Jaynes–Cummings–Hubbard model on the chain of linked triangles at filling 1

Each site of the infinite chain of linked triangles (each triangle has a base AA and a tip B, and a link joins each base to the next) holds any number of photons a, and one two-level atom with lowering operator σ, so that n = a†a + σ†σ counts excitations. An A site (2/3 of all) has 1 tip bond, 1 base bond and 1 link bond, and a B site has 2 tip bonds.
H = −Σ_tip K_ij − ¼ Σ_base K_ij − ½ Σ_link K_ij + Σ u_i, with K_ij = a_i†a_j + h.c. and u = −10σ†σ − 10(a†σ + σ†a).
Bound e, the lowest energy per site at mean density ⟨n⟩ = 1.

Bounds and percentage ranges are rounded outwards (lower ends down, upper ends up), and the tail's coefficients down. Gaps and other percentages come from the printed numbers.

Anderson's bound writes H as a sum of overlapping cluster Hamiltonians h, each at least its lowest level. A chemical potential handles the density: replacing u by v = u + 7n shifts e by 7. Each h conserves N = Σ n, so small N can be diagonalized (levels at or near the minimum are rounded down, to certified floors). For the tail of large N, h is bounded by a sum of one-site floors, since ±K_ij ≤ n_i + n_j, and a tangent to the lower polariton, −5 − √(25 + 100n), gives u ≥ −441/32 − (25/8)n.
A tip bond, from A to B, has h = −K₁₂ + (4/7)v₁ + ½v₂. For N = 0…5 the lowest levels are 0, −5.36412, −9.942016, −9.49268, −8.72876, −7.74588. For whole n the floor is (17/14)n − 7.875 ≥ 0.92n − 7.875 on A and 0.9375n − 6.8907 ≥ 0.92n − 6.8907 on B, so h ≥ 0.92N − 14.7657, which is at least −9.2457 from N = 6 on.
A base bond has h = −¼K₁₂ + (1/7)(v₁ + v₂). For N = 0…4 the lowest levels are 0, −1.38463, −2.647754, −2.5061, −2.28215. For whole n the floor is (17/56)n − 1.96875 ≥ 0.3n − 1.96875 on each end, so h ≥ 0.3N − 3.9375, which is at least −2.4375 from N = 5 on.
A link bond has 2 times the h of a base bond.
So e ≥ −7 + 2/3 × (−9.942016) + 1/3 × (−2.647754) + 1/3 × (−5.295508) ≥ −16.27577.

Trial states bound e from above. The best Gutzwiller product of one-site states that was found has n = 1 on A, and n = 1 on B. On-site energy −16.1803399 and hopping 0 give e ≤ −16.18033. Products of clusters of 2 sites, holding 1/2 of the tip bonds and 1/2 of the link bonds, give −16.20158. A pair gas starts from n = 1 everywhere, each site in its lowest state, with energy −16.18034. Exciting a bond to the normalized first-order correction to its two sites costs Δ = 12.3878, with matrix element τ = 0.837765, 0.209441 and 0.418882 on tip, base and link bonds. Let ψ be the square root of a distribution that excites disjoint bonds with weight y² each, y = 0.067, 0.017 and 0.033. As ψ ≥ 0 and no off-diagonal element of H is positive, other hops can be dropped, and a bond that is excited with probability w adds at most w(Δ − 2τ/y). The monomer–dimer recursion gives w ≥ 0.00444301, 0.000285729 and 0.00107755. With 2/3, 1/3 and 1/3 bonds per site that adds at most −0.043216, so e ≤ −16.22355. Matrix-product states of bond dimension 2, 4, 8 and 12 give −16.20365, −16.22629, −16.22629 and −16.22629.

In the table, a cluster's bonds first have equal weights within a class, each with its share of its ends. Then each u, n and bond gets its own weight. The chemical potential is optimized for every entry. Sectors up to the listed N (lower for a row's smaller clusters) are certified one by one, on symmetric states, which hold the lowest level by Perron–Frobenius. A star is all the bonds at one site. A star's rim is the bonds among its tips. 'With all neighbours' adds every adjacent site, and all bonds among them. An asterisk means that the tail's floor is reached, so a higher N could do better. Gaps from the reweighted bounds to −16.22629 are relative to T = 0.0948, the size of the hopping energy in the matrix-product state.
clusters | sites | N ≤ | states in the largest sector | e ≥ (equal) | e ≥ (reweighted) | gap | seconds
bonds | 2, 2, 2 | 18 | 72 | −16.27577 | −16.27562 | 52% | 0.4
pairs of adjacent bonds of one class + base bonds + link bonds | 3, 2, 2 | 10 | 211 | −16.25456 | −16.25300 | 28% | 0.5
triangles + link bonds | 3, 2 | 10 | 211 | −16.24649 | −16.24532 | 20% | 0.5
stars | 4, 3 | 26 | 47008 | −16.23935 | −16.23054* | 4.5% | 44
stars with their rims | 4, 3 | 19 | 18392 | −16.23656 | −16.22882* | 2.7% | 9
triangles with all neighbours | 5 | 19 | 88266 | −18.67514* | −16.22942* | 3.3% | 59

For the stars with their rims, leaving the weights of n, of u or of the bonds unoptimized gives −16.23429, −16.23558 or −16.23432. With all weights free, also making equivalent sites agree on every P(n) up to n = 4 gives −16.22706. Thus −16.22706 ≤ e ≤ −16.22629, and the Gutzwiller bound is too high by 48% to 50% of T.

With the hopping scaled by s, using reweighted triangles + link bonds:
s | e ≥ | Gutzwiller e ≤
1/4 | −16.18421 | −16.18033
1/2 | −16.19604 | −16.18033
3/4 | −16.21625 | −16.18033
5/4 | −16.28377 | −16.18033
3/2 | −16.33217 | −16.18033
2 | −16.46126 | −16.18032
As e is concave in s, the true hopping energy at s = 1 is at least (−16.33217 + 16.22629)/0.5 = −0.21176 and at most (−16.22629 + 16.19604)/0.5 = −0.0605.